Heat-bath dynamics of the Blume–Emery–Griffiths chain

Each site of an infinite chain has a spin +, 0 or −. There may be no bond +− or −+. A configuration's weight has a factor 4 for each bond ++ or −− and 2 for each spin +. At rate 1 each site is redrawn given all the others. Bound the generator's gap Δ in equilibrium.

All bounds are rounded outwards (lower ones down, upper ones up).

Minus the generator is H = Σhᵢ, with projectors hᵢ = 1 − (conditional average over site i). In each context, with a dot for that site, the odds of +:0:− are
32:1:0 in +·+
8:1:0 in +·0 0·+
2:1:1 in 0·0
0:1:4 in 0·− −·0
0:1:16 in −·−
Elsewhere its value is forced.
The moves connect all fillings of 2 or more sites, so only constants are invariant.

Path coupling gives Δ ≥ κ if a one-site difference between two copies always heals faster, by κ, than it spreads. The same update rule extends to forbidden configurations, so the copies may pass through those. The difference heals at rate 1, and spreads at the total variation by which it shifts a neighbour's law. When the site beyond is +, 0, −, that is:
difference | either side | worst total
+/0 | 8/99, 7/18, 4/5 | 8/5
+/− | 32/33, 8/9, 16/17 | 64/33
0/− | 8/9, 11/20, 12/85 | 16/9
So κ = 1 − 64/33 = −31/33, which fails.

H² is H plus anticommutators, and only nearby ones can be negative. They obey {hᵢ,hⱼ} ≥ −c(hᵢ + hⱼ), with c the largest canonical correlation below 1 between the two sites, given the rest. The leading cases, one for each nonzero value:
context | joint weights | c²
+··+ | [[256,8,0], [8,1,0], [0,0,0]] | 192²/(264·9·264·9) = 64/9801
+··0 | [[64,8,0], [2,1,1], [0,0,0]] | 226/891
+··− | [[0,8,0], [0,1,4], [0,0,0]] | 32²/(8·5·9·4) = 32/45
0··0 | [[16,2,0], [2,1,1], [0,1,4]] | 32400x² − 22801x + 256 = 0, x = 0.692
0··− | [[0,2,0], [0,1,4], [0,1,16]] | 203/425
−··− | [[0,0,0], [0,1,4], [0,4,64]] | 48²/(5·68·5·68) = 0.0199
So c ≤ 0.844: H² ≥ (1 − 2c)H has coefficient −0.688 and fails.

The transfer matrix on +, 0, − is [[8,1,0], [2,1,1], [0,1,4]]. From x³ − 13x² + 41x − 16 = 0 its top eigenvalue is 8.284, with left vector (1, 0.1418, 0.03311) and right (1, 0.2837, 0.06622). Unrounded, these give P(++) = 0.926, P(+0) = 0.0329, P(0+) = 0.0329, P(00) = 0.00466, P(0−) = 0.00109, P(−0) = 0.00109, P(−−) = 0.00102, which add up to 1 before rounding.

Upper bounds. A test function Σₓe^(ikx)uₓ gives Δ ≤ f/S, its Dirichlet form over its variance, per site. Below, [w] is 1 where the string w occurs and 0 elsewhere. For u = [−] at k = 0, f sums probability × rate × |change|² over one direction of each move that contributes: 0(−→+)0 0.000563 × 1/2 × 1; 0(−→0)0 0.000563 × 1/4 × 1; 0(−→0)− 0.000525 × 1/5 × 1; −(−→0)0 0.000525 × 1/5 × 1; −(−→0)− 0.000490 × 1/17 × 1. S is the Fourier sum of the covariances at all distances, and both come from unrounded values. The best few distinct bounds from each length of string, with k the best multiple of π/2 or π/3 for each u:
u | mean | covariance at distance 0, 1, … | k | S | f | Δ ≤
spin | 0.957 | 0.0452, 0.0112, 0.00513 | 0 | 0.0886 | 0.0359 | 0.406
[+] | 0.959 | 0.0390, 0.00619, 0.00243 | 0 | 0.0613 | 0.0347 | 0.567
[−] | 0.00210 | 0.00210, 0.00101, 0.000517 | 0 | 0.00625 | 0.000661 | 0.106
[+] − [0] | 0.921 | 0.150, 0.0177, 0.00586 | 0 | 0.2090 | 0.1384 | 0.663
[0−] | 0.00109 | 0.00109, −1.18×10⁻⁶, 0.0000147 | 0 | 0.00115 | 0.000451 | 0.393
[−−] | 0.00102 | 0.00101, 0.000489, 0.000236 | 0 | 0.002961 | 0.0003255 | 0.110
[0−−] | 0.000525 | 0.000525, −2.76×10⁻⁷, −2.76×10⁻⁷ | 0 | 0.000539 | 0.000123 | 0.229
[−−−] | 0.000490 | 0.000490, 0.000237, 0.000114 | 0 | 0.001417 | 0.0002274 | 0.161
Optimizing u on 2, 3, 4, 5, 6 sites (4, 10, 24, 58, 140 parameters, 0.1 s) gives Δ ≤ 0.0833, 0.0560, 0.0490, 0.0457, 0.0439 at k = 0.

Lower bounds. Let εₘ be the least nonzero level of m consecutive terms with the worst fixed boundary. Terms more than 1 apart commute, so their products are ≥ 0, and ‖h‖ ≤ 1. Squaring the block and adding its translates, as Knabe did, then gives Δ ≥ (mεₘ − 1)/(m − 1), which no length below makes positive. A semidefinite program also looks for a γ for which H² − γH splits into positive m-term pieces and positive distant products, so Δ ≥ γ.
m | largest matrix | εₘ ≥ | that boundary | unknowns in the program | γ | seconds
2 | 7 | 0.1567 | +…− | 9 | fails (≈ −0.67) | 0.03
3 | 17 | 0.0638 | 0…0 | 79 | fails (≈ −0.13) | 0.04
4 | 41 | 0.0364 | 0…0 | 528 | fails (≈ −0.023) | 0.2
5 | 99 | 0.0244 | 0…− | 3244 | fails (≈ −0.0068) | 9.8
6 | 239 | 0.0182 | 0…− | – | not run | 0.2

So Δ ≤ 0.0439, and none of these lower bounds is positive.